Nine quantum particles joined as a tree with five leaves: bounds from springs

Nine distinguishable particles of mass 1 move in the three-dimensional continuum at zero total momentum. They are bonded along 12, 13, 25, 29, 34, 56, 57, 58, and H = Σpᵢ²/2mᵢ + Σ_bonds v(r), with ħ = 1. Bound the ground-state energy E for v = ln r and v = r⁴.

Bounds are rounded outwards (lower ones down, upper ones up), and the constants in their formulas in the safe direction. Percentages come from the printed numbers.

If the kinetic energy is at least Σap², with each p conjugate to its bond, then E is at least the sum of the lowest levels e(a) of ap² + v. The naive split divides each particle's 1/2m equally among its bonds. Any springs kr²/2 on the bonds give a split that wastes nothing: if their ground state has ⟨r²⟩ = (3/2)D on a bond, then a = kD²/2 and p = Σₗ⟨rₗ·r⟩pₗ/⟨r²⟩ (optimized Hall–Post). In the tables D, a and e are rounded down in turn, and sums count each bond of a row. For k = 1 the normal modes' z = ω² solve (z − 1)²(z⁶ − 14z⁵ + 72z⁴ − 168z³ + 177z² − 74z + 9) = 0, and are 0.202, 0.569, 1, 1, 1.41, 2.83, 3.70, 5.28, so Σω = ΣD ≈ 10.3.
bonds | naive a | D | a
12 | 1/4 + 1/6 = 5/12 | 1.24113 | 0.77020
13 | 1/4 + 1/4 = 1/2 | 1.28892 | 0.83065
25 | 1/6 + 1/8 = 7/24 | 1.17465 | 0.68990
29 | 1/6 + 1/2 = 2/3 | 1.32255 | 0.87456
34 | 1/4 + 1/2 = 3/4 | 1.35749 | 0.92138
56, 57, 58 | 1/8 + 1/2 = 5/8 | 1.30427 | 0.85056

For v = ln r, scaling gives e(a) ≥ 1.04433 + (ln a)/2. The best springs obey k ∝ 1/D, solved by iteration (0.09 s) and rounded.
bond | naive e | e at k = 1 | tuned k | D | a | e
12 | 0.6065 | 0.91377 | 0.92 | 1.29708 | 0.77391 | 0.91618
13 | 0.6977 | 0.95155 | 0.86 | 1.39012 | 0.83094 | 0.95173
25 | 0.4282 | 0.85872 | 1 | 1.19174 | 0.71012 | 0.87316
29 | 0.8415 | 0.97731 | 0.82 | 1.45268 | 0.86521 | 0.97193
34 | 0.9004 | 1.00338 | 0.77 | 1.54243 | 0.91594 | 1.00042
56 (×3) | 0.8093 | 0.96339 | 0.84 | 1.41938 | 0.84614 | 0.96079
Summing over bonds gives E ≥ 5.9022 (naive), 7.59490 (k = 1) and 7.59579 (tuned k). Parabolas α + 0.313 kr²/2 that touch v lie above it, so envelope theory gives Σα + (3/2)Σω ≤ 1.2548 + 14.3045 × √0.313, and E ≤ 9.2577. A Gaussian with variances sD has ⟨H⟩ ≤ 3.5762/s + 4 ln s + 4.2298, so E ≤ 7.7819 at s = 0.894. Write it as exp(−ρ²/4s). Any function of this hyperradius ρ sees at most −0.59604∇² + 8 ln ρ − 8.3134 in 24 dimensions, the operator that reproduces those terms, so E ≤ 7.7541. On a tree, a product of two-body ground states has no cross terms, so E ≤ 8 e(1) ≤ 8.3548, as e(1) ≤ 1.04434.
Thus 7.59579 ≤ E ≤ 7.7541. Relative to ⟨T⟩ = 4, the three splits fall short by 46%, 4.0% and 4.0%, and the envelope misses by 38%. Tuning the springs closes under 1% of the gap left at k = 1.

For v = r⁴, scaling gives e(a) ≥ 3.79967 a^(2/3). The best springs obey k ∝ D, solved by iteration (0.07 s) and rounded.
bond | naive e | e at k = 1 | tuned k | D | a | e
12 | 2.119 | 3.19262 | 0.94 | 1.27911 | 0.76897 | 3.18922
13 | 2.393 | 3.35756 | 0.97 | 1.30923 | 0.83133 | 3.35939
25 | 1.671 | 2.96667 | 0.9 | 1.23003 | 0.68083 | 2.94061
29 | 2.899 | 3.47487 | 0.98 | 1.33880 | 0.87826 | 3.48466
34 | 3.136 | 3.59781 | 1 | 1.35861 | 0.92291 | 3.60179
56 (×3) | 2.777 | 3.41100 | 0.97 | 1.32568 | 0.85235 | 3.41579
Summing over bonds gives E ≥ 20.549 (naive), 26.82253 (k = 1) and 26.82304 (tuned k). Parabolas α + 4.06 kr²/2 that touch v lie below it, so envelope theory gives Σα + (3/2)Σω ≥ −7.642 + 15.161 × √4.06, and E ≥ 22.906. A Gaussian with variances sD has ⟨H⟩ ≤ 3.7905/s + 206.61 s², so E ≤ 27.162 at s = 0.209. Functions of its hyperradius see at most −0.63175∇² + 0.33111 ρ⁴ in 24 dimensions, so E ≤ 27.093. On a tree, a product of two-body ground states has no cross terms, so E ≤ 8 e(1) ≤ 30.398, as e(1) ≤ 3.79968.
Thus 26.82304 ≤ E ≤ 27.093. Relative to the best upper bound, the three splits fall short by 24%, 1.0% and 1.0%, and the envelope misses by 15%. Tuning the springs closes under 1% of the gap left at k = 1.